The best order of 6 unequal parallel dipoles in a linear harmonic trap

6 classical particles move on the x axis: 2 of kind A (moment q = 1, trap energy 0.5x²), 1 of kind B (moment q = 1, trap energy 0.5x² − 0.2x), 1 of kind C (moment q = 2, trap energy x² − 0.2x) and 2 of kind D (moment q = 4, trap energy 2x² − 2x). A pair at distance r adds qq′/r³. Find the order in the ground state, and enclose its energy E₀.

Bounds, including the cost of other orders, are rounded outwards (lower ones down, upper ones up), and the closest rival's energy down and its slack up. Percentages come from the printed bounds.

In a fixed order each pair energy is convex in x′ − x, so it lies above its tangent at trial positions, a constant force 3qq′/r⁴. The particles then decouple. With G the net force on one from the others and the linear term, minimizing kx²/2 − Gx, where k = q, gives E ≥ E_trial − Σ (kx − G)²/(2k) for that whole order. Take AACDDB at −3.17, −2.15, −1.08, 0.29, 1.86, 3.28. For each later particle, a row gives the distance, the pair energy and the force on that particle.
A₁ | 1.02, 0.94232, 2.7715 | 2.09, 0.21907, 0.3145 | 3.46, 0.09657, 0.0837 | 5.03, 0.03143, 0.0187 | 6.45, 0.00373, 0.0017
A₂ | 1.07, 1.6326, 4.5774 | 2.44, 0.27535, 0.3385 | 4.01, 0.06203, 0.0464 | 5.43, 0.00625, 0.0035
C₃ | 1.37, 3.1112, 6.8129 | 2.94, 0.31481, 0.3212 | 4.36, 0.02413, 0.0166
D₄ | 1.57, 4.13448, 7.9003 | 2.99, 0.14964, 0.1501
D₅ | 1.42, 1.397, 2.9514
particle | G | kx | slack
A₁ | −3.1901 | −3.17 | 0.00020
A₂ | −2.1943 | −2.15 | 0.00098
C₃ | −2.0588 | −2.16 | 0.0026
D₄ | 1.1847 | 1.16 | 7.6×10⁻⁵
D₅ | 7.3352 | 7.44 | 0.0014
B₆ | 3.3233 | 3.28 | 0.00094
The rows' pair energies sum to 1.29312 + 1.97623 + 3.45014 + 4.28412 + 1.397, and the trap adds 16.22870. The minimum for AACDDB is therefore in [28.6231, 28.6294].

trial for AACDDB | lower | upper | gap/E₀
equal spacing 1.3 from −3.45, matched to the equilibrium | 4 | 31 | 94%
equilibrium rounded to 0.1 | 28.19 | 28.67 | 1.7%
equilibrium rounded to 0.01 | 28.6231 | 28.6294 | 0.022%
equilibrium rounded to 0.001 | 28.62877 | 28.62898 | 0.00073%

The closest rival, ACADDB, taken at −3.08, −1.87, −0.86, 0.32, 1.88, 3.3, has the unbalanced forces 0.046, −0.2, 0.337, −0.214, −0.012, 0.024, so it can't go below its energy less its slack, 29.275 − 0.074 = 29.201. Certifying all 180 orders at their equilibria, in interval arithmetic, took 0.5 s. The table has the lowest 14 and the highest two.
rank | order | spacings | E, at least
1 | AACDDB | 1.02, 1.07, 1.37, 1.57, 1.42 | 28.62896
2 | ACADDB | 1.21, 1.02, 1.17, 1.56, 1.42 | 29.274
3 | ABCDDA | 1.02, 1.06, 1.36, 1.56, 1.40 | 29.71
4 | BACDDA | 1.01, 1.07, 1.36, 1.56, 1.41 | 29.91
5 | ACDDAB | 1.23, 1.43, 1.54, 1.23, 1.01 | 30.00
6 | ACBDDA | 1.21, 1.02, 1.16, 1.55, 1.40 | 30.10
7 | ACDDBA | 1.23, 1.43, 1.54, 1.24, 1.00 | 30.21
8 | AABCDD | 1.00, 0.89, 0.99, 1.32, 1.61 | 30.21
9 | AACBDD | 1.01, 1.05, 0.97, 1.14, 1.60 | 30.28
10 | ABACDD | 1.00, 0.88, 0.99, 1.32, 1.61 | 30.39
11 | AACDBD | 1.02, 1.07, 1.35, 1.14, 1.18 | 30.45
12 | ACDADB | 1.23, 1.41, 1.12, 1.15, 1.41 | 30.47
13 | AADCDB | 1.04, 1.29, 1.30, 1.33, 1.42 | 30.53
14 | BCADDA | 1.19, 1.01, 1.17, 1.55, 1.40 | 30.54
179 | DBAACD | 1.08, 0.76, 0.75, 0.89, 1.32 | 41.54
180 | DDBAAC | 1.55, 1.06, 0.77, 0.80, 1.01 | 41.65
The first equilibrium's energy is at most 28.62897. So 28.62896 ≤ E₀ ≤ 28.62897, and the ground state is AACDDB. Any other order costs at least 0.64 more, about 2.2% of E₀.